Entropy of a five-state model with exclusions on the square lattice

Each site of the infinite square lattice is in one of the states a, b, c, d, e. Nearest neighbours may not form the pairs ad, ae, bd, be, cc or de, in either order. All allowed configurations have weight 1. Bound κ = lim Z^(1/N), where Z sums these weights on a rectangle of N sites with free boundaries. The entropy per site is ln κ.

Bounds are rounded outwards (lower ones down, upper ones up), and the gaps between them come from the printed numbers.

Let λₙ and μₙ be the growth factors of Z per row on an open strip and on a cylinder, with rows of n sites. Building Z column by column instead uses a matrix S that is symmetric, because the weights are mirror symmetric. Rayleigh's principle for S, with half of a strip as trial vector, gives κ^(n−m) ≥ λₙ/λₘ for odd m < n, and tr Sⁿ gives κⁿ ≤ μₙ for even n (Calkin–Wilf).

Each growth factor is the top eigenvalue of a transfer matrix T. Rows equivalent under spatial symmetry, exchanging d with e or exchanging a with b form one class, as do those joined by a slash, which continue alike. Entry (i, j) sums the weights of all rows of class j that can follow one of class i. Rows that are forbidden, or that nothing can follow, are left out.

Strip of 1, on a, c, d: T = [2 1 0; 2 0 2; 0 1 1], so λ₁ = 3.
Strip of 2, on aa/ab, ac, cd, dd: T = [4 4 0 0; 4 2 2 0; 0 2 2 1; 0 0 2 1] has the characteristic factor x⁴ − 9x³ + 6x² + 44x − 16, so λ₂ ≈ 7.4364. Closing it changes nothing, so μ₂ = λ₂.
Strip of 3, on aaa/aab/aba, aac/abc, aca/acb, acd, cac, cdc, cdd, dcd, dce, ddd: T = [8 8 4 0 2 0 0 0 0 0; 8 4 4 4 0 0 0 0 0 0; 8 8 0 0 2 2 0 0 0 0; 0 4 0 0 2 2 1 0 0 0; 8 0 4 8 0 0 0 2 2 0; 0 0 4 8 0 0 0 2 2 1; 0 0 0 2 0 0 1 1 1 1; 0 0 0 0 2 2 2 0 0 1; 0 0 0 0 2 2 2 0 0 0; 0 0 0 0 0 1 2 1 0 1] maps (247, 201, 211, 69, 180, 78, 11, 28, 28, 7) to (4788, 3900, 4100, 1331, 3484, 1515, 212, 545, 538, 135), so 538/28 ≤ λ₃ ≤ 545/28. Numerically, λ₃ ≈ 19.393.
Cylinder of 3, on aaa/aab, aac/abc, cdd, ddd: T = [8 12 0 0; 8 8 0 0; 0 0 2 1; 0 0 3 1] has the characteristic factor x² − 16x − 32, so μ₃ = 8 + 4√6 ≈ 17.798.
Strip of 4, on aaaa/aaab/aaba/aabb/abab/abba, aaac/aabc/abac/abbc, aaca/aacb/abca/abcb, aacd/abcd, acac/acbc, acdc, acdd, caac/cabc, cacd, cdcd, cdce, cddc, cddd, dcdd, dcee, dddd: T = [16 16 16 0 8 0 0 4 0 0 0 0 0 0 0 0; 16 8 16 8 4 0 0 0 4 0 0 0 0 0 0 0; 16 16 8 0 4 4 0 4 0 0 0 0 0 0 0 0; 0 8 0 0 4 4 2 4 0 0 0 0 0 0 0 0; 16 8 8 8 4 4 0 0 4 2 2 0 0 0 0 0; 0 0 8 8 4 4 0 0 4 2 2 0 1 0 0 0; 0 0 0 4 0 0 0 0 2 1 1 1 1 0 0 0; 16 0 16 16 0 0 0 0 0 0 0 0 0 0 0 0; 0 8 0 0 4 4 2 0 4 2 2 0 0 1 1 0; 0 0 0 0 4 4 2 0 4 2 2 0 1 1 1 1; 0 0 0 0 4 4 2 0 4 2 2 0 1 1 1 0; 0 0 0 0 0 0 4 0 0 0 0 0 0 2 2 1; 0 0 0 0 0 2 2 0 0 1 1 0 1 2 1 1; 0 0 0 0 0 0 0 0 2 1 1 1 2 1 0 1; 0 0 0 0 0 0 0 0 2 1 1 1 1 0 1 0; 0 0 0 0 0 0 0 0 0 2 0 1 2 2 0 1], so λ₄ ≈ 50.901.
Cylinder of 4, on aaaa/aaab/aabb/abab, aaac/aabc/abac, acac/acbc, acdc, cdcd, cdce, cddd, dddd: T = [16 32 8 0 0 0 0 0; 16 24 4 4 0 0 0 0; 16 16 4 8 2 2 0 0; 0 8 4 8 2 2 1 0; 0 0 4 8 2 2 2 1; 0 0 4 8 2 2 2 0; 0 0 0 2 1 1 3 1; 0 0 0 0 2 0 4 1], so μ₄ ≈ 48.099.

Each eigenvalue lies between a Rayleigh quotient and the largest ratio (Tv)ᵢ/vᵢ of a positive vector (Collatz–Wielandt), and what follows uses those enclosures unrounded, or the exact values. The table takes the best m, and gives the least gap so far in ln κ over the entropy, Δ ≈ 0.966 per site. The time at n = 5 includes finding μ₅.
n | m | κ ≥ | κ ≤ | gap/Δ | time
2 | 1 | 2.4788 | 2.7270 | 9.9% | <0.01 s
3 | 1 | 2.5424 | – | 7.3% | <0.01 s
4 | 3 | 2.6247 | 2.6336 | 0.35% | 0.02 s
5 | 3 | 2.6262 | – | 0.29% | 0.07 s
6 | 5 | 2.62840 | 2.62899 | 0.023% | 0.6 s
7 | 5 | 2.62846 | – | 0.021% | 0.7 s
8 | 7 | 2.628562 | 2.628616 | 0.0021% | 18 s

Parity matters here: μ₃^(1/3) = 2.611 is below κ. The trial vector may also weight the states a, b, c, d, e along each side of the strip: (4, 4, 3, 1, 1) lifts √(λ₃/λ₁) from 2.5424 to 2.6266, and (5, 5, 4, 2, 2) lifts λ₄/λ₃ from 2.624727 to 2.628555.

Altogether 0.966436 ≤ ln κ ≤ 0.966458. With activities exp(∓0.01) for state c, μ₈ gives κ ≤ 2.623871 and κ ≤ 2.633395. By convexity, with κ ≥ 2.628562, its share ρ of the sites obeys 0.1786 ≤ ρ ≤ 0.1837.